Bounds on H₇⁵⁺ (pentagonal bipyramid, R = 2 bohr) carried over from other molecules

Two electrons move in the continuum around fixed nuclei: H(1) and H(2) are the poles of a pentagonal bipyramid with every edge R, and H(3), H(4), H(5), H(6) and H(7) go round its equator, where R = 2. In atomic units Ĥ = h₁ + h₂ + 1/r₁₂, with h = −∇²/2 − 1/r_H(1) − 1/r_H(2) − 1/r_H(3) − 1/r_H(4) − 1/r_H(5) − 1/r_H(6) − 1/r_H(7). Energies omit the nuclear repulsion, 15·1/2 + 1/2.103 + 5·1/3.236 ≈ 9.521. The point group is D5h, with H(1) at (0, 0, 1.05) and H(3) at (1.70, 0, 0) and the others placed by symmetry. How well do certified results for other charges and sizes bound the energy E of its lowest singlet and triplet, with no new integral?

Bounds are rounded outwards (lower ones down, upper ones up), with L/κ and its weighted sum rounded down and the cost of missing charge up. Percentages come from the printed numbers.

Let another molecule have the certified lower bound L, and fit on some of these centres when enlarged κ times. Scaling gives κT − ΣZ/r + 1/r₁₂ ≥ L/κ with its charges Z, where T is the kinetic energy. Averaging over equivalent placings shares those charges out. From a library of solved molecules of comparable charge and size, a linear program picks some, with weights w that use no more repulsion than Ĥ has (Σw ≤ 1), and leave a share t = 1 − Σwκ ≥ 0 of T. If charges totalling z are missing once w is rounded down, they and tT are bounded like a hydrogenic atom, which costs z²/t for singlets and 5z²/(8t) for triplets. Then E is at least Σ wL/κ less that cost. Each row names a molecule, its charges and the centres that it is put on, and κ is the first two centres' distance here over that in the molecule (rounded up if irrational). The linear program is run with molecules of up to two, six and then seven centres, and a run is left out if it closes under a tenth of the remaining gap to the direct upper bound below.

singlets of diatomics | L | κ | Z at H(1) | Z at H(3) | L/κ | w
Li₂⁴⁺ (3, 3) on H(1), H(2) | −10.670 | 2.102924/3 ≈ 0.70098 | 3 | 0 | −15.222 | 0.333
Li₂⁴⁺ (3, 3) on H(3), H(4) | −10.670 | 2/3 = 2/3 | 0 | 1.2 | −16.005 | 0.14
Be₂⁶⁺ (4, 4) on H(3), H(5) | −18.805 | 3.236068/2.5 ≈ 1.29443 | 0 | 1.6 | −14.528 | 0.519
weighted sum |  | 299570653/300000000 | 0.999 | 0.9984 | −14.8497 | 0.992

With z = 2·0.001 + 5·0.0016 and t = 429347/300000000, E ≥ −14.8497 − 0.0699 = −14.9196.

singlets of up to six centres | L | κ | Z at H(1) | Z at H(3) | L/κ | w
Be₂⁶⁺ (4, 4) on H(1), H(2) | −23.854 | 2.102924/1 ≈ 2.10293 | 4 | 0 | −11.344 | 0.133
B₂⁸⁺ (5, 5) on H(1), H(2) | −34.558 | 2.102924/1 ≈ 2.10293 | 5 | 0 | −16.434 | 0.007
H₆⁴⁺ (1, 1, 1, 1, 1, 1) on H(1), H(3), H(4), H(5), H(6), H(7) | −4.151 | 2/3 = 2/3 | 0.5 | 1 | −6.227 | 0.718
He₅H⁹⁺ (1, 2, 2, 2, 2, 2) on H(1), H(3), H(4), H(5), H(6), H(7) | −17.603 | 2/1.25 = 1.6 | 0.5 | 2 | −11.002 | 0.14
weighted sum |  | 14956153/15000000 | 0.996 | 0.998 | −7.6351 | 0.998

With z = 2·0.004 + 5·0.002 and t = 43847/15000000, E ≥ −7.6351 − 0.1109 = −7.7460. From above, the library's best singlet trial function for this shape, that of LiH₆⁷⁺ (3, 1, 1, 1, 1, 1, 1) on H(1), H(2), H(3), H(4), H(5), H(6), H(7), with κ = 4/3, has T ≤ 6.906, 1/r₁₂ ≤ 1.487 and Σ1/r ≥ 5.142 at H(1), 1.405 at H(2) and 1.395 at H(3)/H(4)/H(5)/H(6)/H(7), so E ≤ 6.906/(4/3)² + (1.487 − 5.142 − 1.405 − 5·1.395)/(4/3) ≤ −5.141.

triplets of diatomics | L | κ | Z at H(1) | Z at H(3) | L/κ | w
Li₂⁴⁺ (3, 3) on H(1), H(2) | −10.670 | 2.102924/3 ≈ 0.70098 | 3 | 0 | −15.222 | 0.333
Li₂⁴⁺ (3, 3) on H(3), H(4) | −10.670 | 2/3 = 2/3 | 0 | 1.2 | −16.005 | 0.14
Be₂⁶⁺ (4, 4) on H(3), H(5) | −18.805 | 3.236068/2.5 ≈ 1.29443 | 0 | 1.6 | −14.528 | 0.519
weighted sum |  | 299570653/300000000 | 0.999 | 0.9984 | −14.8497 | 0.992

With z = 2·0.001 + 5·0.0016 and t = 429347/300000000, E ≥ −14.8497 − 0.0437 = −14.8934.

triplets of up to six centres | L | κ | Z at H(1) | Z at H(3) | L/κ | w
HeH₅⁵⁺ (2, 1, 1, 1, 1, 1) on H(1), H(3), H(4), H(5), H(6), H(7) | −7.230 | 2/2 = 1 | 1 | 1 | −7.230 | 1
weighted sum |  | 1 | 1 | 1 | −7.2300 | 1

No charge is missing, so E ≥ −7.2300.

triplets of up to seven centres | L | κ | Z at H(1) | Z at H(3) | L/κ | w
LiH₆⁷⁺ (3, 1, 1, 1, 1, 1, 1) on H(1), H(2), H(3), H(4), H(5), H(6), H(7) | −13.587 | 2.102924/1.577193 = 4/3 | 2 | 1 | −10.191 | 1/3
H₆⁴⁺ (1, 1, 1, 1, 1, 1) on H(1), H(3), H(4), H(5), H(6), H(7) | −5.314 | 2/2 = 1 | 0.5 | 1 | −5.314 | 1/3
H₆⁴⁺ (1, 1, 1, 1, 1, 1) on H(1), H(3), H(4), H(5), H(6), H(7) | −3.958 | 2/3 = 2/3 | 0.5 | 1 | −5.937 | 1/3
weighted sum |  | 1 | 1 | 1 | −7.1474 | 1

No charge is missing, so E ≥ −7.1474. From above, the library's best triplet trial function for this shape, that of LiH₆⁷⁺ (3, 1, 1, 1, 1, 1, 1) on H(1), H(2), H(3), H(4), H(5), H(6), H(7), with κ = 4/3, has T ≤ 6.439, 1/r₁₂ ≤ 0.725 and Σ1/r ≥ 3.902 at H(1), 1.874 at H(2) and 1.433 at H(3)/H(4)/H(5)/H(6)/H(7), so E ≤ 6.439/(4/3)² + (0.725 − 3.902 − 1.874 − 5·1.433)/(4/3) ≤ −5.540.

Solving this system directly shows the losses. In brackets is each bound's distance from the direct upper bound, relative to the ionization energy (the ion's ground energy, from a separate trial function, less this level's upper bound: −3.859 + 7.063 = 3.204 for ¹A₁′, −3.859 + 6.491 = 2.632 for ³E₁′):

spin | direct enclosure | direct, without electron repulsion | carried lower bounds | carried upper bound
singlet | [−7.0631315, −7.0630594] | −7.720 (21%) | −14.9196 (245%), −7.7460 (21%) | −5.141 (60%)
triplet | [−6.491976, −6.491785] | −6.950 (17%) | −14.8934 (319%), −7.2300 (28%), −7.1474 (25%) | −5.540 (36%)